Quantum energy of a crystal with the rock-salt structure at T = 1/2

An infinite crystal has lattice vectors (0, 1, 1), (1, 0, 1) and (1, 1, 0), with A of mass 1 at (0, 0, 0) and B of mass 2 at (1, 0, 0). Each pair along a unit vector n has energy ½κ(n·(u − u′))² in its displacements, with κ = 6 at distance 1 and κ = 1 at distance √2. With ħ and Boltzmann's constant 1, bound W, the excess of the quantum over the classical mean energy per mode.

Bounds are rounded outwards (lower ones down, upper ones up), and the gaps between them come from the printed numbers.

W is the mean of g = T(y coth y − 1), y = √x, over the eigenvalues x = ω² of D, the matrix of force constants with each row divided by the mass of its site. As a sum of 2Tx/(x + ν²) over Matsubara frequencies ν, g(x) has derivatives of alternating sign. Since (a − b)² ≤ 2a² + 2b² for each spring, x is at most twice the highest ω² of one atom with the rest clamped, so x ≤ 32.

Site A has six springs of 6 to mass 2 and twelve springs of 1 to mass 1, so its own block of D has eigenvalues 16, 16, 16 and it adds to tr D² 3×16² + 6×18 + 12×1 = 888.
Site B has six springs of 6 to mass 1 and twelve springs of 1 to mass 2, so its own block of D has eigenvalues 8, 8, 8 and it adds to tr D² 3×8² + 6×18 + 12×1/4 = 303.

For k = 0, 1, …, the moments mₖ = ⟨xᵏ⟩ begin 1, 12, 397/2, 29673/8, 2330639/32, 93900633/64, 3847897801/128. The means of (32 − x)xᵏ begin 20, 371/2, 21143/8, 1467505/32, 55260263/64, 2161742711/128.

A Gauss, Radau or Lobatto rule replaces the spectrum by a few weighted nodes with the same moments up to order K, fixing none, one or both ends of x's range as nodes. The others are the roots of a polynomial that is orthogonal under the weight which vanishes at those ends. The rule integrates a Hermite interpolant of g, whose remainder has one sign, so rules with a node at 0 give lower bounds and the others upper bounds.
K = 1: Lobatto gives (5/8) g(0) + (3/8) g(32), so W ≥ 0.873.
   Gauss gives g(12), so W ≤ 1.236.
K = 2: Radau gives (109/397) g(0) + (288/397) g(397/24), so W ≥ 1.113.
   Radau gives (800/909) g(371/40) + (109/909) g(32) ≈ 0.9062 + 0.2792, so W ≤ 1.186.
K = 3: Lobatto gives 0.2181 g(0) + 0.73341 g(14.247) + 0.04847 g(32) ≈ 0 + 1.0189 + 0.1129, so W ≥ 1.131.
   Gauss, from the roots of 436x² − 10617x + 40858, gives 0.5119 g(4.791) + 0.4881 g(19.56) ≈ 0.319 + 0.836, so W ≤ 1.155.
K = 4: Radau, from the roots of 163432x² − 4407306x + 22388377, gives 0.0867395 g(0) + 0.480085 g(6.7889) + 0.433175 g(20.178) ≈ 0 + 0.39226 + 0.75657, so W ≥ 1.1488.
   Radau, from the roots of 590312x² − 13661994x + 48708953, gives 0.47845 g(4.403) + 0.51256 g(18.741) + 0.0089903 g(32) ≈ 0.2781 + 0.8536 + 0.0209, so W ≤ 1.1526.
K = 5: Lobatto, from the roots of x² − 25.60016x + 117.5121, gives 0.06496 g(0) + 0.46853 g(5.9935) + 0.46286 g(19.607) + 0.003649 g(32) ≈ 0 + 0.3479 + 0.7936 + 0.0085, so W ≥ 1.1500.
   Gauss, from the roots of 6904736x³ − 255760652x² + 2639701529x − 6518457842, gives 0.382788 g(3.6075) + 0.272875 g(12.502) + 0.344337 g(20.932) ≈ 0.1888 + 0.3468 + 0.6157, so W ≤ 1.1513.

Gaps are relative to the last row's midpoint, W ≈ 1.15, and K = 9 is skipped.
K | W ≥ | W ≤ | gap/W
6 | 1.15075 | 1.15111 | 0.031%
7 | 1.15083 | 1.15095 | 0.010%
8 | 1.150900 | 1.150928 | 0.0024%
10 | 1.1509136 | 1.1509163 | 0.00023%
11 | 1.15091405 | 1.15091482 | 6.7×10⁻⁵%
These rules and 12 exact moments took 0.5 s. The Wigner–Kirkwood series begins 2 − 397/180 + 157/40 − 2330639/302400 ≈ −3.988, with growing terms. At K = 8, knowing only x ≤ 64 gives W ≤ 1.150934, and having no ceiling W ≤ 1.150941, which multiply the gap by 1.2 and 1.5.

Taking diagonal elements on A alone, with moments 1, 16, 296, 5730, 113527, 4575467/2, …, bounds its kinetic energy per coordinate: 0.97371104 ≤ ⟨p²/2m⟩ ≤ 0.97371129, where classically it is 1/4.